LiH₃⁵⁺ as an even chain: a lower bound from the local energy, built term by term

An electron moves around these fixed nuclei, with positions (x, y, z) in bohr:
  1: charge 3 at (0, 0, −0.08)
  2: charge 1 at (0, 0, 0.32)
  3: charge 1 at (0, 0, 0.72)
  4: charge 1 at (0, 0, 1.12)
E is the ground-state energy. In atomic units, without the constant repulsion between the nuclei, H = −∇²/2 + V, where V is the sum over the nuclei of −(charge)/(distance from the nucleus). Write Δ for ∇².
A variational calculation with many Gaussians gives E ≈ −9.071 (computed). The task is to prove a lower bound without a basis set.

Terms that are alike share a coefficient, and are written as sums:
  Σ is over all the nuclei
  Σ_A is over nucleus 1
  Σ_B is over nucleus 2
  Σ_C is over nucleus 3
  Σ_D is over nucleus 4
  Σ_K is over the pair (1, 2), 0.40 apart
  Σ_L is over the pair (2, 3), 0.40 apart
  Σ_M is over the pair (3, 4), 0.40 apart
Inside a sum, a is the electron's distance from the first nucleus and b from the second. So |∇a| = 1 and Δa = 2/a, and c = ∇a·∇b is the cosine of the angle between the directions to the two nuclei. Also r² = x² + y² + z².

The local energy of φ = exp(−S) is
  W = Hφ/φ = V + ΔS/2 − |∇S|²/2.
For any state ψ, integration by parts gives ⟨ψ|H − W|ψ⟩ = ∫|∇ψ − ψ∇φ/φ|²/2 ≥ 0, so E ≥ inf W (Barta's inequality). Here S must be finite inside the region. It may have cusps, but no kink across a surface, which would add a delta function to W. W is concave in the coefficients of S, so optimizing them is a convex problem with one constraint for each configuration, and only a few constraints are active. Adding a multiple of f to S changes W at the rate Δf/2 − ∇S·∇f. It can raise the best bound by at most its coefficient times the sum of these rates, weighted by the active constraints' Lagrange multipliers. Limits are for ε → 0⁺. Where W diverges, the constraint is that its leading coefficient is not negative, and the rates are those of that coefficient. The rates use the printed coefficients. Multipliers and optimized values are only computed. The multipliers add up to 1, apart from those where W diverges, and negligible ones are left out. “Proved” means that W ≥ the bound was verified for all configurations by interval arithmetic on boxes, with 1/r as a coordinate far away, and with each pole bounded through its coefficient. Proved bounds are rounded down, and the gaps and their percentages come from the bounds and E as printed.

Start with S = α Σ_A(a) + β Σ_B(a) + γ Σ_C(a) + δ Σ_D(a), a product of orbitals on all the nuclei. W's poles at the nuclei must not be negative, so α ≥ 3, β ≥ 1, γ ≥ 1 and δ ≥ 1. But far away all the ∇a are parallel, so |∇S|² tends to at least 36, and the best bound is only −18. S needs each cusp only near its own nucleus.

Each new term comes from a scan of simple ones, with additive constants sized from the variational calculation. Every candidate in turn is added, with all the coefficients roughly optimized, and one is picked by how close its bound comes to the computed E, with a penalty for a long formula. The other candidates shown are sampled afterwards, favouring those that gain, but leaving out any that beat it or nearly tie. Pairs of the candidates shown are tried too, though some may be skipped. A pair is kept only if it looks clearly better than those tried that include the term picked and have no tiny coefficient. The search also tries dropping a term that it added earlier, or changing any additive constant in it. These tries are reported only when they are adopted.

Round 1. About 350 candidates are tried for a term ηf, including these:
  f = z²/(0.05 + r²)², Δf = 2/(0.05 + r²)² − 28z²/(0.05 + r²)³ + 24r²z²/(0.05 + r²)⁴.
  f = ln(Σ_A(exp(−3a)) + Σ_B(exp(−3a)) + Σ_C(exp(−3a)) + 0.7 Σ_D(exp(−3a))).
  f = ln(0.03 Σ_A(exp(−3a)) + Σ_B(exp(−3a)) + Σ_C(exp(−3a)) + Σ_D(exp(−3a))).
  f = ln(Σ_A(exp(−4a)) + Σ_B(exp(−4a)) + Σ_C(exp(−4a)) + 0.7 Σ_D(exp(−4a))).
  f = Σ_C(1/(0.05 + a²)), Δf = Σ_C(8a²/(0.05 + a²)³ − 6/(0.05 + a²)²).
  f = ln(2 Σ_A(exp(−3a)) + Σ_B(exp(−3a)) + Σ_C(exp(−3a)) + Σ_D(exp(−3a))).
With all the coefficients optimized again:
  f | best η | bound
  z²/(0.05 + r²)² | no gain (meaning under about 1% of what is left to gain)
  ln(Σ_A(exp(−3a)) + Σ_B(exp(−3a)) + Σ_C(exp(−3a)) + 0.7 Σ_D(exp(−3a))) | −0.62 | −9.50
  ln(0.03 Σ_A(exp(−3a)) + Σ_B(exp(−3a)) + Σ_C(exp(−3a)) + Σ_D(exp(−3a))) | −1.3 | −11.22
  ln(Σ_A(exp(−4a)) + Σ_B(exp(−4a)) + Σ_C(exp(−4a)) + 0.7 Σ_D(exp(−4a))) | −0.38 | −9.51
  Σ_C(1/(0.05 + a²)) | no gain
  ln(2 Σ_A(exp(−3a)) + Σ_B(exp(−3a)) + Σ_C(exp(−3a)) + Σ_D(exp(−3a))) | −0.60 | −9.33
Keep ln(2 Σ_A(exp(−3a)) + Σ_B(exp(−3a)) + Σ_C(exp(−3a)) + Σ_D(exp(−3a))), so that S = α Σ_A(a) + β Σ_B(a) + γ Σ_C(a) + δ Σ_D(a) + η ln(2 Σ_A(exp(−3a)) + Σ_B(exp(−3a)) + Σ_C(exp(−3a)) + Σ_D(exp(−3a))).
With η = −0.596, δ = 0, γ = 0.3, β = 0.16 and α = 1.64, E ≥ −9.34 is proved, which leaves a gap of 0.27 to the computed E.
At the optimum, the active constraints are:
  (1) (0.335, 0, 0.054), 0.36 from nucleus 1: multiplier 0.72
  (2) (0, 0, −0.26), 0.18 from nucleus 1: multiplier 0.18
  (3) (0, 0, 0.42), 0.10 from nucleus 2: multiplier 0.06
  (4) (0, 0, 0.88), 0.16 from nucleus 3: multiplier 0.04

Round 2. About 240 candidates are tried for a term ζf, including these:
  f = Σ_C(ln(0.5 + a²)), Δf = Σ_C(6/(0.5 + a²) − 4a²/(0.5 + a²)²).
  f = Σ_B(a²/(1 + a)), Δf = Σ_B(6/(1 + a) − 6a/(1 + a)² + 2a²/(1 + a)³).
  f = Σ_K((a − b)³), Δf = Σ_K(−6a²/b + 30a + 6b²/a − 30b − 12ac + 12bc).
  f = Σ_L((a − b)²), Δf = Σ_L(12 − 4a/b − 4b/a − 4c).
  f = Σ_C(ln(0.2 + a²)), Δf = Σ_C(6/(0.2 + a²) − 4a²/(0.2 + a²)²).
With all the coefficients optimized again:
  f | rates at (1), (2), (3), (4) | weighted sum | best ζ | bound
  Σ_C(ln(0.5 + a²)) | −0.020, −4.1, 6.8, 3.9 | −0.19 | −0.19 | −9.315
  Σ_B(a²/(1 + a)) | 0.29, −1.0, 2.1, −0.24 | 0.15 | 0.77 | −9.227
  Σ_K((a − b)³) | −0.205, 1.84, −3.84, −0.357 | −0.061 | no gain
  Σ_L((a − b)²) | 0.27, −0.56, 3.1, −3.6 | 0.14 | no gain
  Σ_C(ln(0.2 + a²)) | −0.58, −5.4, 13, 8.5 | −0.27 | −0.17 | −9.308
Keep Σ_B(a²/(1 + a)), so that S = α Σ_A(a) + β Σ_B(a) + γ Σ_C(a) + δ Σ_D(a) + η ln(2 Σ_A(exp(−3a)) + Σ_B(exp(−3a)) + Σ_C(exp(−3a)) + Σ_D(exp(−3a))) + ζ Σ_B(a²/(1 + a)).
With ζ = 0.8, η = −0.715, δ = −0.1, γ = 0.12, β = −0.045 and α = 1.243, E ≥ −9.232 is proved, which leaves a gap of 0.16.
At the optimum, the active constraints are:
  (1) (0.6, 0, 0.17), 0.62 from nucleus 2: multiplier 0.49
  (2) (0.22, 0, 0.04), 0.25 from nucleus 1: multiplier 0.3
  (3) (0, 0, −0.18), 0.10 from nucleus 1: multiplier 0.1
  (4) (0, 0, 0.43), 0.11 from nucleus 2: multiplier 0.09
  (5) (0, 0, 0.88), 0.16 from nucleus 3: multiplier 0.02

Round 3. About 230 candidates are tried for a term κf, including these:
  f = ln(Σ(a)), for which, with m for the sum, ∇m = Σ((1)∇a), Δm = Σ(2/a) and Δf = Δm/m − |∇m|²/m².
  f = Σ_K(1/(a + b)), Δf = Σ_K(−2/(a(a + b)²) − 2/(b(a + b)²) + 4(1 + c)/(a + b)³).
  f = ln(Σ_A(exp(−6a)) + Σ_B(exp(−6a)) + Σ_C(exp(−6a)) + 5 Σ_D(exp(−6a))).
  f = Σ_L((a − b)³), Δf = Σ_L(−6a²/b + 30a + 6b²/a − 30b − 12ac + 12bc).
  f = z²/√(0.5 + r²), Δf = −7z²/((0.5 + r²)√(0.5 + r²)) + 3r²z²/((0.5 + r²)²√(0.5 + r²)) + 2/√(0.5 + r²).
  f = Σ_D(√(0.05 + a²)), Δf = Σ_D(3/√(0.05 + a²) − a²/((0.05 + a²)√(0.05 + a²))).
  f = Σ_K(b/(1 + a)), Δf = Σ_K(2/(b(1 + a)) − 2b/(a(1 + a)²) − 2c/(1 + a)² + 2b/(1 + a)³).
With all the coefficients optimized again:
  f | rates at (1), (2), (3), (4), (5) | weighted sum | best κ | bound
  ln(Σ(a)) | −2.27, 0.925, −1.50, 9.97, 3.70 | −0.014 | no gain
  Σ_K(1/(a + b)) | 4.0, 3.5, 6.3, −1.1, 2.1 | 3.6 | 0.0016 | −9.223
  ln(Σ_A(exp(−6a)) + Σ_B(exp(−6a)) + Σ_C(exp(−6a)) + 5 Σ_D(exp(−6a))) | 13.2, 0.202, −32.6, −20.2, −21.0 | 1.0 | 0.077 | −9.165
  Σ_L((a − b)³) | −0.21, 0.038, 0.43, −2.0, −2.1 | −0.27 | −0.15 | −9.203
  z²/√(0.5 + r²) | 0.93, 1.3, −0.74, −1.7, −3.3 | 0.55 | 0.033 | −9.216
  Σ_D(√(0.05 + a²)) | −0.694, 0.699, −2.98, 3.44, 5.62 | −0.0064 | no gain
  Σ_K(b/(1 + a)) | −0.78, 0.83, −4.7, 4.2, −0.35 | −0.23 | −0.13 | −9.215
Keep ln(Σ_A(exp(−6a)) + Σ_B(exp(−6a)) + Σ_C(exp(−6a)) + 5 Σ_D(exp(−6a))), so that S = α Σ_A(a) + β Σ_B(a) + γ Σ_C(a) + δ Σ_D(a) + η ln(2 Σ_A(exp(−3a)) + Σ_B(exp(−3a)) + Σ_C(exp(−3a)) + Σ_D(exp(−3a))) + ζ Σ_B(a²/(1 + a)) + κ ln(Σ_A(exp(−6a)) + Σ_B(exp(−6a)) + Σ_C(exp(−6a)) + 5 Σ_D(exp(−6a))).
With κ = 0.08, ζ = 0.86, η = −0.97, δ = 0.02, γ = −0.15, β = −0.027 and α = 1.041, E ≥ −9.168 is proved, which leaves a gap of 0.097.
At the optimum, the active constraints are:
  (1) (0.38, 0, 0.22), 0.39 from nucleus 2: multiplier 0.5
  (2) (0.13, 0, −0.12), 0.14 from nucleus 1: multiplier 0.24
  (3) (1.04, 0, 0.57), 1.1 from nuclei 2 and 3: multiplier 0.18
  (4) (0, 0, 0.42), 0.10 from nucleus 2: multiplier 0.08

Round 4. About 210 candidates are tried for a term νf, including these:
  f = Σ_K(a/(a + b)), Δf = Σ_K(2/(a(a + b)) − 2(2 + c)/(a + b)² − 2a/(b(a + b)²) + 4a(1 + c)/(a + b)³).
  f = Σ_D(ln(0.2 + a²)), Δf = Σ_D(6/(0.2 + a²) − 4a²/(0.2 + a²)²).
  f = Σ_L(ln(a² + b²)), Δf = Σ_L(12/(a² + b²) − 4a²/(a² + b²)² − 4b²/(a² + b²)² − 8abc/(a² + b²)²).
  f = ln(0.03 Σ_A(exp(−2.5a)) + Σ_B(exp(−2.5a)) + Σ_C(exp(−2.5a)) + Σ_D(exp(−2.5a))).
  f = Σ_K(ln(0.5 + ab)), Δf = Σ_K(2a/(b(0.5 + ab)) + 2b/(a(0.5 + ab)) + 2c/(0.5 + ab) − a²/(0.5 + ab)² − b²/(0.5 + ab)² − 2abc/(0.5 + ab)²).
  f = Σ_K(b/(1 + a)).
With all the coefficients optimized again:
  f | rates at (1), (2), (3), (4) | weighted sum | best ν | bound
  Σ_K(a/(a + b)) | −0.096, 2.9, 0.11, −7.2 | 0.092 | no gain
  Σ_D(ln(0.2 + a²)) | 0.46, −2.1, −3.2, 6.8 | −0.31 | −0.041 | −9.156
  Σ_L(ln(a² + b²)) | −1.9, −3.8, −5.8, 61 | 2.0 | 0.011 | −9.153
  ln(0.03 Σ_A(exp(−2.5a)) + Σ_B(exp(−2.5a)) + Σ_C(exp(−2.5a)) + Σ_D(exp(−2.5a))) | 0.20, 0.98, 6.3, −13 | 0.43 | 0.10 | −9.137
  Σ_K(ln(0.5 + ab)) | −0.36, 3.7, −3.8, 8.3 | 0.69 | 0.077 | −9.128
  Σ_K(b/(1 + a)) | −0.12, −1.8, −0.76, 4.8 | −0.24 | −0.25 | −9.142
Keep Σ_K(ln(0.5 + ab)), so that S = α Σ_A(a) + β Σ_B(a) + γ Σ_C(a) + δ Σ_D(a) + η ln(2 Σ_A(exp(−3a)) + Σ_B(exp(−3a)) + Σ_C(exp(−3a)) + Σ_D(exp(−3a))) + ζ Σ_B(a²/(1 + a)) + κ ln(Σ_A(exp(−6a)) + Σ_B(exp(−6a)) + Σ_C(exp(−6a)) + 5 Σ_D(exp(−6a))) + ν Σ_K(ln(0.5 + ab)).
With ν = 0.08, κ = 0.074, ζ = 0.7, η = −0.897, δ = 0.1, γ = −0.16, β = −0.007 and α = 1.136, E ≥ −9.13 is proved, which leaves a gap of 0.059.
At the optimum, the active constraints are:
  (1) (0.55, 0, −0.14), 0.55 from nucleus 1: multiplier 0.487
  (2) (0.14, 0, −0.07), 0.14 from nucleus 1: multiplier 0.21
  (3) (0.21, 0, 0.24), 0.22 from nucleus 2: multiplier 0.21
  (4) (0, 0, 0.88), 0.16 from nucleus 3: multiplier 0.05
  (5) (0, 0, 0.44), 0.12 from nucleus 2: multiplier 0.04
  (6) (0, 0, 0.54), 0.18 from nucleus 3: multiplier 0.003

Round 5. About 210 candidates are tried for a term τf, including these:
  f = ln(Σ_A(exp(−6a)) + Σ_B(exp(−6a)) + 0.03 Σ_C(exp(−6a)) + Σ_D(exp(−6a))).
  f = Σ_M(ln(0.2 + (a − b)²)), Δf = Σ_M(4(a − b)/(a(0.2 + (a − b)²)) − 4(a − b)/(b(0.2 + (a − b)²)) + 4(1 − c)/(0.2 + (a − b)²) + 8(a − b)²(c − 1)/(0.2 + (a − b)²)²).
  f = Σ_D(1/(0.05 + a²)), Δf = Σ_D(8a²/(0.05 + a²)³ − 6/(0.05 + a²)²).
  f = ln(Σ_A(exp(−2.5a)) + 0.03 Σ_B(exp(−2.5a)) + Σ_C(exp(−2.5a)) + Σ_D(exp(−2.5a))).
  f = Σ_K((a − b)⁴), Δf = Σ_K(8(a − b)³/a − 8(a − b)³/b + 24(1 − c)(a − b)²).
  f = Σ_M(1/(a + b)), Δf = Σ_M(−2/(a(a + b)²) − 2/(b(a + b)²) + 4(1 + c)/(a + b)³).
With all the coefficients optimized again:
  f | rates at (1), (2), (3), (4), (5), (6) | weighted sum | best τ | bound
  ln(Σ_A(exp(−6a)) + Σ_B(exp(−6a)) + 0.03 Σ_C(exp(−6a)) + Σ_D(exp(−6a))) | 12.5, −17.4, −6.54, −22.9, −30.6, −8.88 | −1.3 | −0.011 | −9.120
  Σ_M(ln(0.2 + (a − b)²)) | 0.36, −0.52, −0.76, 20, −4.7, −8.5 | 0.69 | 0.050 | −9.112
  Σ_D(1/(0.05 + a²)) | 2.0, 1.4, −0.46, −180, −8.9, −10 | −8.2 | −0.0028 | −9.118
  ln(Σ_A(exp(−2.5a)) + 0.03 Σ_B(exp(−2.5a)) + Σ_C(exp(−2.5a)) + Σ_D(exp(−2.5a))) | 5.1, −7.0, −0.56, −8.4, −6.6, −10 | 0.18 | 0.029 | −9.125
  Σ_K((a − b)⁴) | 0.051, 0.39, 0.20, −0.19, −1.6, −0.75 | 0.073 | 0.040 | −9.125
  Σ_M(1/(a + b)) | 0.91, 0.51, −0.50, −65, −5.7, −9.6 | −3.1 | −0.0085 | −9.117
Keep Σ_M(ln(0.2 + (a − b)²)), so that S = α Σ_A(a) + β Σ_B(a) + γ Σ_C(a) + δ Σ_D(a) + η ln(2 Σ_A(exp(−3a)) + Σ_B(exp(−3a)) + Σ_C(exp(−3a)) + Σ_D(exp(−3a))) + ζ Σ_B(a²/(1 + a)) + κ ln(Σ_A(exp(−6a)) + Σ_B(exp(−6a)) + Σ_C(exp(−6a)) + 5 Σ_D(exp(−6a))) + ν Σ_K(ln(0.5 + ab)) + τ Σ_M(ln(0.2 + (a − b)²)).
With τ = 0.05, ν = 0.12, κ = 0.07, ζ = 0.53, η = −0.825, δ = −0.019, γ = 0.021, β = 0.043 and α = 1.26, E ≥ −9.114 is proved, which leaves a gap of 0.043.
At the optimum, the active constraints with the largest multipliers are:
  (1) (0.52, 0, 0.26), 0.52 from nucleus 2: multiplier 0.53
  (2) (0, 0, −0.39), 0.31 from nucleus 1: multiplier 0.16
  (3) (0.12, 0, −0.05), 0.12 from nucleus 1: multiplier 0.16
  (4) (0.1, 0, 0.21), 0.15 from nucleus 2: multiplier 0.08

Round 6. About 190 candidates are tried for a term ξf, including these:
  f = Σ_L(1/(0.5 + ab)), Δf = Σ_L(−2a/(b(0.5 + ab)²) − 2b/(a(0.5 + ab)²) − 2c/(0.5 + ab)² + 2a²/(0.5 + ab)³ + 2b²/(0.5 + ab)³ + 4abc/(0.5 + ab)³).
  f = Σ_L(ln(a + b)), Δf = Σ_L(2/(a(a + b)) + 2/(b(a + b)) − 2(1 + c)/(a + b)²).
  f = Σ_L((a − b)³).
  f = Σ_K(a/(1 + b)), Δf = Σ_K(2/(a(1 + b)) − 2a/(b(1 + b)²) − 2c/(1 + b)² + 2a/(1 + b)³).
With all the coefficients optimized again:
  f | best ξ | bound
  Σ_L(1/(0.5 + ab)) | 0.031 | −9.102
  Σ_L(ln(a + b)) | 0.017 | −9.106
  Σ_L((a − b)³) | no gain
  Σ_K(a/(1 + b)) | −0.11 | −9.107
Keep Σ_L(1/(0.5 + ab)), so that S = α Σ_A(a) + β Σ_B(a) + γ Σ_C(a) + δ Σ_D(a) + η ln(2 Σ_A(exp(−3a)) + Σ_B(exp(−3a)) + Σ_C(exp(−3a)) + Σ_D(exp(−3a))) + ζ Σ_B(a²/(1 + a)) + κ ln(Σ_A(exp(−6a)) + Σ_B(exp(−6a)) + Σ_C(exp(−6a)) + 5 Σ_D(exp(−6a))) + ν Σ_K(ln(0.5 + ab)) + τ Σ_M(ln(0.2 + (a − b)²)) + ξ Σ_L(1/(0.5 + ab)).
With ξ = 0.03, τ = 0.06, ν = 0.078, κ = 0.055, ζ = 0.64, η = −0.805, δ = −0.086, γ = 0.069, β = 0.068 and α = 1.25, E ≥ −9.103 is proved, which leaves a gap of 0.032.

In all, S = 1.25 Σ_A(a) + 0.068 Σ_B(a) + 0.069 Σ_C(a) − 0.086 Σ_D(a) − 0.805 ln(2 Σ_A(exp(−3a)) + Σ_B(exp(−3a)) + Σ_C(exp(−3a)) + Σ_D(exp(−3a))) + 0.64 Σ_B(a²/(1 + a)) + 0.055 ln(Σ_A(exp(−6a)) + Σ_B(exp(−6a)) + Σ_C(exp(−6a)) + 5 Σ_D(exp(−6a))) + 0.078 Σ_K(ln(0.5 + ab)) + 0.06 Σ_M(ln(0.2 + (a − b)²)) + 0.03 Σ_L(1/(0.5 + ab))
gives E ≥ −9.103. The gap is 0.35% of the binding energy, −E.